Temple and Lehmann bounds for a sum of two powers in the s wave

In the continuum in three dimensions, H = −∇² + V(r) (ħ = 1, mass ½), with V(r) = r^(3/2) + 15r. Bound the lowest level E with ℓ = 0, using N-term polynomials in r times r e^(−2.5r) or in r² times r e^(−1.75r²) as reduced radial functions. Errors are relative to the kinetic energy.

Bounds are rounded outwards (lower ones down, upper ones up), and Temple's parameter ρ is rounded down. Errors and the gap come from the printed numbers.

Temple's bound, E ≥ ⟨H⟩ − σ²/(ρ − ⟨H⟩) with σ² = ⟨H²⟩ − ⟨H⟩², follows from (H − E)(H − ρ) ≥ 0. It needs a ρ above ⟨H⟩ and no higher than the rest of this sector's spectrum. Interval arithmetic shows V ≥ 40.767 − 0.02310144/sinh²(0.64r) − 36.94186496 sech²(0.64r). That Pöschl–Teller potential, a constant plus α²s(s − 1)/sinh²(αr) − α²b(b + 1) sech²(αr) with α = 0.64, s = 0.94 and b = 9.01, adds −α²(b − s − 2n)² to that constant for n nodes. It therefore has its second level at 40.767 − (0.64·6.07)² ≈ 25.68, so take ρ = 25.6. For reference, node counting gives 14.749538 < E < 14.749539, with a kinetic energy near 5.00. The tables give the N-term Ritz upper bound, that state's variance and Temple bound, and Lehmann's lower bound. Brackets give errors from the middle of the node count's interval.

For u = r e^(−2.5r), Hu/u = 5/r − 6.25 + 15r + r^(3/2). ⟨1/r⟩ = 5/2 = 2.5, ⟨r⟩ = 3/5 = 0.6 and ⟨r^(3/2)⟩ = 21√5 √π/160 ≈ 0.520187, so ⟨H⟩ ≈ 15.7702. The square is 25/r² − 62.5/r + 189.0625 + 10√r − 187.5r − 12.5r^(3/2) + 225r² + 30r^(5/2) + r³, so ⟨H²⟩ ≈ 312.50 − 156.25 + 189.06 + 7.43 − 112.50 − 6.50 + 108.00 + 14.05 + 0.48 ≈ 356.27 and σ² ≈ 107.57. Temple subtracts 107.57/9.8298 ≈ 10.943.
With u normalized and ru added, the matrices of 1, H and H² are S ≈ [[1, 0.6], [0.6, 0.48]], H ≈ [[15.7702, 8.91817], [8.91817, 8.71498]] and G ≈ [[356.266, 100.427], [100.427, 188.086]]. From the unrounded entries, Ritz's equation is λ² − 46.5239λ + 482.527 ≈ 0. Lehmann's bound, the best Temple bound in the span, is the root below ρ of det(G − ρH − λ(H − ρS)), here λ² − 177.844λ + 2304.44 ≈ 0.
N | Ritz | its σ² | its Temple bound | Lehmann
1 | 15.78 (21%) | 107.6 | 4.82 (199%) | 4.82 (199%)
2 | 15.61 (17%) | 59.1 | 9.69 (101%) | 14.07 (14%)
3 | 14.874 (2.5%) | 3.69 | 14.52 (4.6%) | 14.64 (2.2%)
4 | 14.776 (0.53%) | 7.36 | 14.09 (13%) | 14.64 (2.2%)
6 | 14.7560 (0.13%) | 0.706 | 14.690 (1.2%) | 14.7409 (0.17%)
8 | 14.74996 (0.0084%) | 0.235 | 14.728 (0.43%) | 14.7464 (0.063%)
At N = 8 (50 ms), the Ritz state's innermost 1% of probability carries 87% of σ², and its outermost 1% carries 2%.

For u = r e^(−1.75r²), Hu/u = 10.5 + 15r + r^(3/2) − 12.25r². ⟨r⟩ = 2√14/(7√π) ≈ 0.603144, ⟨r^(3/2)⟩ ≈ 0.499615 and ⟨r²⟩ = 3/7 ≈ 0.428571, so ⟨H⟩ ≈ 14.7968. The square is 110.25 + 315r + 21r^(3/2) − 32.25r² + 30r^(5/2) − 366.5r³ − 24.5r^(7/2) + 150.0625r⁴, so ⟨H²⟩ ≈ 110.250 + 189.990 + 10.492 − 13.821 + 11.373 − 126.316 − 7.869 + 45.938 ≈ 220.037 and σ² ≈ 1.092. Temple subtracts 1.092/10.80 ≈ 0.1011.
Adding r²u gives S ≈ [[1, 0.428571], [0.428571, 0.306122]], H ≈ [[14.7968, 6.24099], [6.24099, 5.90807]] and G ≈ [[220.037, 90.5775], [90.5775, 125.758]]. From the unrounded entries, Ritz's equation is λ² − 41.55429λ + 395.8425 ≈ 0. Lehmann's is λ² − 47.39859λ + 480.6599 ≈ 0.
N | Ritz | its σ² | its Temple bound | Lehmann
1 | 14.797 (0.95%) | 1.092 | 14.695 (1.1%) | 14.695 (1.1%)
2 | 14.790 (0.81%) | 1.08 | 14.690 (1.2%) | 14.699 (1.0%)
3 | 14.7525 (0.059%) | 0.171 | 14.736 (0.27%) | 14.738 (0.23%)
4 | 14.7516 (0.041%) | 0.127 | 14.7398 (0.19%) | 14.7402 (0.19%)
6 | 14.74992 (0.0076%) | 0.0393 | 14.7462 (0.067%) | 14.7463 (0.065%)
8 | 14.74967 (0.0026%) | 0.0179 | 14.7480 (0.031%) | 14.7480 (0.031%)
At N = 8 (70 ms), the Ritz state's innermost 1% of probability carries 40% of σ², and its outermost 1% carries 8%. The node count's ρ = 26 would take Lehmann's bound to 14.7481 (0.029%).

With ρ = 25.6, the tables give at best 14.7480 ≤ E ≤ 14.74967, a gap of 0.033%.